A ±J spin glass on the triangular lattice, repeating every 9 sites

The infinite triangular lattice consists of the integer points (x, y), with metric R² = x² + xy + y². Spins σ = ±1 have H = −Σ J σσ′, with bonds on the pairs at R² = 1. The couplings have periods (3,0) and (0,3). Counting x from 0 along each row, the rows y = 0 to 2 of a cell are abc, def, ghi. Two letters name a bond, which may cross into the next cell. Unless listed, J = 1.

Sample 1: J = −1 on ab, ag, ce, ci, ef, gi.
Sample 2: J = −1 on ac, cf, df, dg, di, fh, fi.
Sample 3: J = −1 on ab, ah, bd, cg, ci, fi.
Sample 4: J = −1 on bc, be, bh, eg, gh, hi.

Bound each sample's ground-state energy per cell, E₀, over all configurations of the infinite lattice.

Per cell, E = −S + 2W, where S is the sum of the strengths |J|, and W is that sum over the broken (positive) terms. A loop with a negative product of J is frustrated: it must break a bond. If such loops are weighted so that those through each term add to at most its strength, their total weight is at most W. Those tried here repeat no letter, and loops must close in the infinite lattice.

Sample 1 has S = 27. Its shortest candidates have 3 terms (abd, abh, acg, agh, bce, bci, dgi, efh), and the best weights give W ≥ 5. Breaking ab, ag, bc, dg, ef in every cell would pay for these, but gives cehf no break. Allowing up to 4 terms (24 candidates) gives 6.
The certificate puts weight 1/2 on agh, abh, abd, acg, bci, bce, cgdi, cehf, degi, dfig, efih, efhg. So E₀ ≥ −27 + 2·6 = −15.
Setting σ = +1 on the whole cell breaks ab, ag, ce, ci, ef, gi, so W = 6 and E₀ = −15. The shortest loops proved 83% of W. A ground state can break terms with spare strength only at zero density, and here these are ac, ad, af, bd, be, bh, bi, cf, de, df, hi.

Sample 2 has S = 27. Its shortest candidates have 3 terms (acg, adf, cef, deg, dfi, efh), and the best weights give W ≥ 4. Breaking ac, de, df, ef in every cell would pay for these, but gives afcg no break. Allowing up to 4 terms (20 candidates) gives 5.
The certificate puts weight 1/2 on adf, cef, dfi, efh, afcg, acig, acgh, bdge, dehg, degi. So E₀ ≥ −27 + 2·5 = −17.
Setting σ = +1 only on f breaks ac, af, dg, di, ef, so W = 5 and E₀ = −17. The shortest loops proved 80% of W. Strength is spare on ab, ad, ah, bc, bd, be, bh, bi, ce, ci, fh, fi, hi.

Sample 3 has S = 27. Its shortest candidates have 3 terms (acg, agh, bci, bde, dfi, fhi), and the best weights give W ≥ 4.
The certificate puts weight 1 on agh, bde, bci, fhi. So E₀ ≥ −27 + 2·4 = −19.
Setting σ = +1 only on b, and reversing all spins with each step of (0,3), breaks ag, bc, be, fi, so W = 4 and E₀ = −19. Strength is spare on ab, ac, ad, af, bh, ce, cf, cg, df, dg, di, ef, eg, eh, gi.

Sample 4 has S = 27. Its shortest candidates have 3 terms (abh, agh, bci, bde, deg, fhi), and the best weights give W ≥ 4.
The certificate puts weight 1 on agh, bde, bci, fhi. So E₀ ≥ −27 + 2·4 = −19.
Setting σ = +1 only on a, b, d, g, and reversing all spins with each step of (3,0), breaks ah, bi, de, hi, so W = 4 and E₀ = −19. Strength is spare on ab, ac, ad, af, bh, ce, cf, cg, df, dg, di, ef, eg, eh, gi.

All this took 0.1 s.